Anisotropic chiral Rabi model with a Kerr term and a cross-Kerr term: bounds on ⟨b†b⟩

A doublet (σz = ±1, σ₊ = σ₋† = |↑⟩⟨↓|) couples to untruncated oscillators a and b. In units of a's quantum,
H = a†a + b†b + 2.5σz + 0.1a†²a² + 0.25a†a b†b + 0.2(aσ₊ + a†σ₋) + 0.4(b†σ₊ + bσ₋).
Enclose ⟨b†b⟩ in the lowest of the states that H connects to |0,1,↓⟩ (no quanta in a, one in b).

Bounds are rounded outwards (lower ones down, upper ones up), and pivots are rounded down. Widths come from the printed numbers.

aσ₊ annihilates |0,1,↓⟩, and b†σ₊ and a†σ₋ alternately generate |0,1,↓⟩, |0,2,↑⟩, |1,2,↓⟩, |1,3,↑⟩, |2,3,↓⟩, …. In this chain d(n) = ⟨n|H|n⟩ and β(n) = ⟨n−1|H|n⟩², counting sites from 0.
|j,j+1,↓⟩: d(2j) = j + (j+1) − 2.5 + 0.1j(j−1) + 0.25j(j+1) = 0.35j² + 2.15j − 1.5, β(2j) = 0.04j.
|j,j+2,↑⟩: d(2j+1) = j + (j+2) + 2.5 + 0.1j(j−1) + 0.25j(j+2) = 0.35j² + 2.4j + 4.5, β(2j+1) = 0.16(j+2).
Thus d = −1.5, 4.5, 1, 7.25, 4.2, 10.7, 8.1, 14.85, … and β = 0, 0.32, 0.04, 0.48, 0.08, 0.64, 0.12, 0.8, ….

The lowest state is a trial state for H + εb†b, whose lowest level therefore obeys E(ε) ≤ E(0) + ε⟨b†b⟩. So E(0) is needed from above, and E(±ε) from below. The state ψ = (200, −19, 2) has Σψ² = 40365 and Σdψ² = −60000 + 1624.5 + 4 = −58371.5, and the links subtract 2(3800√0.32 + 38√0.04) ≥ 4314.4, so ⟨H⟩ ≤ (−58371.5 − 4314.4)/40365 ≤ −1.5529. Its own value of b†b, (40000 + 722 + 8)/40365 ≈ 1.01, is no bound.

For ε = 0.05, d(2j) = 0.35j² + 2.2j − 1.45 and d(2j+1) = 0.35j² + 2.45j + 4.6. For any weight q > 0, a link can lower the energy by at most qψ(n)² + (β/q)ψ(n−1)², by a completed square. So H ≥ diag R, with R(n) = d(n) − q(n) − β(n+1)/q(n+1) and q(0) = 0. The weights q(2j) = 2j and q(2j+1) = 2(j+2) give
R(2j) = 0.35j² + 2.2j − 1.45 − 2j − 0.08 = 0.35j² + 0.2j − 1.53,
R(2j+1) = 0.35j² + 2.45j + 4.6 − 2(j+2) − 0.02 = 0.35j² + 0.45j + 0.58.
Beyond site 3, R(n) ≥ R(4) = 0.27 ≥ x = −1.5027, so there the pivots of H − x, eliminated inwards by p(n) = d(n) − x − β(n+1)/p(n+1), are at least q(n). From q(4) = 4, rounding down:
p(3): 8.9027 − 0.08/4 → 8.8827
p(2): 2.6027 − 0.48/8.8827 → 2.5486
p(1): 6.1027 − 0.04/2.5486 → 6.087
p(0): 0.0527 − 0.32/6.087 → 0.0001
All are positive, so E(0.05) ≥ −1.5027.

For ε = −0.05, d(2j) = 0.35j² + 2.1j − 1.55 and d(2j+1) = 0.35j² + 2.35j + 4.4. The same q gives R(2j) = 0.35j² + 0.1j − 1.63 and R(2j+1) = 0.35j² + 0.35j + 0.38. Beyond site 3, R(n) ≥ R(4) = −0.03 ≥ x = −1.6036, and from q(4) = 4:
p(3): 8.7036 − 0.08/4 → 8.6836
p(2): 2.5036 − 0.48/8.6836 → 2.4483
p(1): 6.0036 − 0.04/2.4483 → 5.9872
p(0): 0.0536 − 0.32/5.9872 → 0.0001
So E(−0.05) ≥ −1.6036.

Hence ⟨b†b⟩ ≥ (−1.5027 + 1.5529)/0.05 = 1.004 and ⟨b†b⟩ ≤ (−1.5529 + 1.6036)/0.05 = 1.014. With more digits in the energies, and ⟨b†b⟩ ≈ 1.01 as the scale:
last site kept | ε | lower | upper | width/⟨b†b⟩
1 | ±0.1 | 1.0068 | 1.0106 | 0.0038
1 | ±0.01 | 0.991 | 1.027 | 0.036
1 | ±0.001 | 0.83 | 1.19 | 0.36
3 | ±0.1 | 1.00861 | 1.00891 | 3.0e-4
3 | ±0.01 | 1.008744 | 1.008776 | 3.2e-5
3 | ±0.001 | 1.008751 | 1.008769 | 1.8e-5
5 | ±0.1 | 1.00861 | 1.00891 | 3.0e-4
5 | ±0.01 | 1.008745 | 1.008775 | 3.0e-5
5 | ±0.001 | 1.0087583 | 1.0087614 | 3.1e-6

The curvature −E″(0) ≈ 0.0029 adds about 0.0029|ε| to the width at small ε, while errors in the energies are divided by |ε|. From the row with last site 5 and ε = ±0.001, 1.0087583 ≤ ⟨b†b⟩ ≤ 1.0087614.